The saturation field of the spin-1 Ising–Heisenberg sawtooth chain with single-ion anisotropy

Each cell n ∈ ℤ has spins aₙ and bₙ of length 1 (ħ = 1), and

H = H₀ − h Sᶻ_total, with H₀ = Σₙ [aᶻₙbᶻₙ + bᶻₙaᶻₙ₊₁ − 2 aₙ·aₙ₊₁ − 0.25 [(aᶻₙ)² + (bᶻₙ)²]].

Bracket h_sat, the least h at which the polarized state is a ground state.

Bounds and percentage ranges are rounded outwards (lower ends down, upper ends up), sometimes with a tiny safety margin. Excesses come from the printed numbers.

The polarized state has ⟨H₀⟩ = 2 × 1 − 2 × 1 − 2 × 0.25 × 1 = −0.5 per cell. A magnon (one spin lowered by a step) of momentum k costs an eigenvalue of h + T, where the Hermitian matrix T has

T_aa = 2.25 − 4 cos k, T_bb = −1.75, T_ab = 0.

With u = cos k, det(h + T) = (h − 1.75)(h − 4u + 2.25). The largest root in h is the same at every k (a flat band). Below it a magnon lowers the energy, so h_sat ≥ h₁ = 1.75.

For each spin let ν = s − Sᶻ and β = S⁺/√(2s). Then, summing the quadratic form over sites, H = const + β†(h + T)β + V, with

V = Σₙ [ν(aₙ)ν(bₙ) + ν(bₙ)ν(aₙ₊₁) − 2 ν(aₙ)ν(aₙ₊₁) + (h + 1.75) ν(aₙ)(ν(aₙ) − 1)/2 + (h − 2.25) ν(bₙ)(ν(bₙ) − 1)/2].

At h = 1.75, with |A|² = A†A, β†(h + T)β = Σₙ [|a⁺ₙ − a⁺ₙ₊₁|²]. Magnons attract through ν(aₙ)ν(aₙ₊₁) and ν(bₙ)(ν(bₙ) − 1), so h₁ might not suffice.

N magnons that change H₀ by E prove h_sat ≥ −E/N. A site named twice is lowered twice. On Bloch sums of the magnon pairs a₁a₁, a₁b₁, a₁a₂ and b₁b₁ with momentum 0, H₀ changes by [[4, 0, −4, 0], [0, 1.5, 0, 0], [−4, 0, 2.5, 0], [0, 0, 0, −4]], with lowest level at most −3.9999, so h_sat ≥ 1.9999, above h₁. Each row below limits the span from the first magnon to the last, in sites ordered a₁, b₁, a₂, …, which cramps the larger N.

N | greatest span | states | momentum | mean span | h_sat ≥ | above h₁?
2 | 48 | 98 | 0 | 0.0 | 1.99999 | yes
3 | 24 | 648 | 0 | 11.0 | 1.91666 | yes
4 | 12 | 860 | 0 | 7.4 | 1.99999 | yes
5 | 8 | 756 | 0 | 6.7 | 1.94999 | yes
6 | 6 | 432 | 0 | 5.6 | 1.99999 | yes

The two magnons favour b₁b₁ (100%).

From above, H is the sum of the translates of

K = aᶻ₁bᶻ₁ + bᶻ₁aᶻ₂ − 2 a₁·a₂ − (1/8) [(aᶻ₁)² + (aᶻ₂)²] − (1/4) (bᶻ₁)² − h[(1/2) (aᶻ₁ + aᶻ₂) + bᶻ₁],

whose polarized state lies below all its states with 1, 2, 3 and 4 magnons beyond h ≈ 1.750, 2.00000, 1.917 and 2.00000 respectively (no larger number needs more than the highest of these), so h_sat ≤ 2.00001. Adding to K the best terms that cancel between translates leaves this at 2.00001.

So 1.99999 ≤ h_sat ≤ 2.00001, which exceeds h₁ by 14.2 to 14.3%. The lower bound comes from the row with N = 2 and greatest span 48, by a separate certificate that is not printed.

With coupling g on (aᶻₙ)² + (bᶻₙ)², and 2, 3 and 4 magnons kept within spans of only 32, 16 and 10 sites, which can understate or hide their binding:

g | h₁ | reached at | from 2 to 4 magnons | best upper bound on a₁…b₃
−0.125 | 1.875 | every k | 1.9999 (N = 2) | 2.0001
−0.375 | 1.625 | every k | 1.9999 (N = 2) | 2.0001
−0.5 | 1.5 | every k | 1.9999 (N = 2) | 2.0001
−0.75 | 1.25 | every k | 1.9999 (N = 2) | 2.0001
−1 | 1 | every k | 1.9999 (N = 2) | 2.0001